Two atoms in a one-dimensional trap with a point barrier

Atoms A and B of masses 1 and 6 move on a continuous line, each in a harmonic trap with ħ = ω = 1, at whose centre sits a fixed point barrier C. Pairs repel by gδ(x − x′), with g(AB) = 2, g(AC) = 5 and g(BC) = 10. E is the second level of even parity.

Bounds are rounded outwards (lower ones down, upper ones up). Gaps come from the printed numbers.

In mass-scaled coordinates this is a plane oscillator, where a pair of reduced mass μ makes a δ line of strength γ = g√μ: 2√(6/7) = 1.8516 for AB, 5√1 = 5.0000 for AC and 10√6 = 24.495 for BC. Each ordering fills a wedge of angle φ, with cos²φ = (6/7) × 1/1² = 6/7 (22.208°) for BAC, cos²φ = (6/7) × 6/6² = 1/7 (67.792°) for ABC and φ = 90° for ACB. Free levels are 1, 3, 3, 3, 5, 5, 5, 5, …, and hard cores on all three pairs give 1 + 180°/67.792° in ABC, so 3 ≤ E ≤ 3.656.

In the free states with (2, 0), (1, 1) and (0, 2) quanta along and across AB, √π V = 1.8516 × [[1, 0, 0], [0, 0, 0], [0, 0, 1/2]] + 5.0000 × [[73/98, 0.3888, 9/49], [0.3888, 18/49, −0.1414], [9/49, −0.1414, 19/49]] + 24.495 × [[19/49, 0.1414, 9/49], [0.1414, 18/49, −0.3888], [9/49, −0.3888, 73/98]] ≈ [[15.074, 5.408, 5.417], [5.408, 10.835, −10.231], [5.417, −10.231, 21.111]], with eigenvalues 0.649, 18.644 and 27.727, so first order estimates 3 + 0.649/√π = 3.366.

Weinstein weakens each line by letting it act on only n Hermite modes. With G their free resolvent, each negative eigenvalue of 1/γ + G(ε) is a level lifted above ε. Take ε = 3.06 and the mode exp(−x²/2), which leaves 2.56 for the motion across. On one line G = Γ(−1.03)/2Γ(−0.53) = −4.6342. Between lines √π G = Σⱼ C(2j, j) 4⁻ʲ cos²ʲφ/(2j + 1 − ε):
AB and AC: −1/2.06 − (3/7)/0.06 + (27/98)/1.94 + (135/686)/3.94 + (405/2744)/5.94 + …, so the whole series gives G = −4.1560
AB and BC: −1/2.06 − (1/14)/0.06 + (3/392)/1.94 + (5/5488)/3.94 + 0.000114/5.94 + …, so G = −0.9432
AC and BC: −1/2.06, so G = −0.2739.
On AB, AC and BC, 1/γ + G = [[0.5401 − 4.6342, −4.1560, −0.9432], [−4.1560, 0.2000 − 4.6342, −0.2739], [−0.9432, −0.2739, 0.0408 − 4.6342]], with eigenvalues −8.61, −4.47 and −0.051. Of four free levels under 3.06, one can stay, so E ≥ 3.06. At 3.11, [[−1.947, −2.315, −0.631], [−2.315, −2.287, −0.267], [−0.631, −0.267, −2.446]] lifts two of four, too few.

Rayleigh–Ritz with polynomials in each wedge's polar coordinates gives upper bounds. Gaps are relative to the shift from 3, about 0.331.
n | trial functions | lower | upper | gap | time
1 | hard cores | 3.06 | 3.66 | 181% | 80 ms
2 | 19 | 3.320 | 3.347 | 8.2% | 0.12 s
4 | 61 | 3.3302 | 3.3314 | 0.36% | 0.16 s
8 | 127 | 3.33114 | 3.33136 | 0.066% | 0.27 s
16 | 271 | 3.331301 | 3.331352 | 0.015% | 0.70 s
32 | 433 | 3.331337 | 3.331352 | 0.0045% | 2.7 s
So 3.331337 ≤ E ≤ 3.331352. Eight modes give 3.000 without AB (whose trial ⟨V⟩ is 0.183), 3.299 without AC (whose trial ⟨V⟩ is 0.010) and 3.149 without BC (whose trial ⟨V⟩ is 0.021).

The same methods enclose the other low levels of this symmetry.
level | free | bounds (lower at n = 8) | all cores hard
lowest | 1 | [2.86612, 2.86708] | 1 + 180°/90.000° ≈ 3.000 in ACB
third | 3 | [4.7920, 4.7936] | 3 + 180°/90.000° ≈ 5.000 in ACB
fourth | 3 | [4.8477, 4.8498] | 1 + 360°/90.000° ≈ 5.000 in ACB
fifth | 5 | [5.28414, 5.28478] | 3 + 180°/67.792° ≈ 5.655 in ABC
sixth | 5 | [5.676699, 5.676729] | 1 + 360°/67.792° ≈ 6.310 in ABC

Scaling all couplings:
g(AB), g(AC), g(BC) | lower at n = 16 | upper
0.2, 0.5, 1 | 3.0362592 | 3.0362599
1, 2.5, 5 | 3.186926 | 3.186961
4, 10, 20 | 3.462277 | 3.462312
20, 50, 100 | 3.6101160 | 3.6101254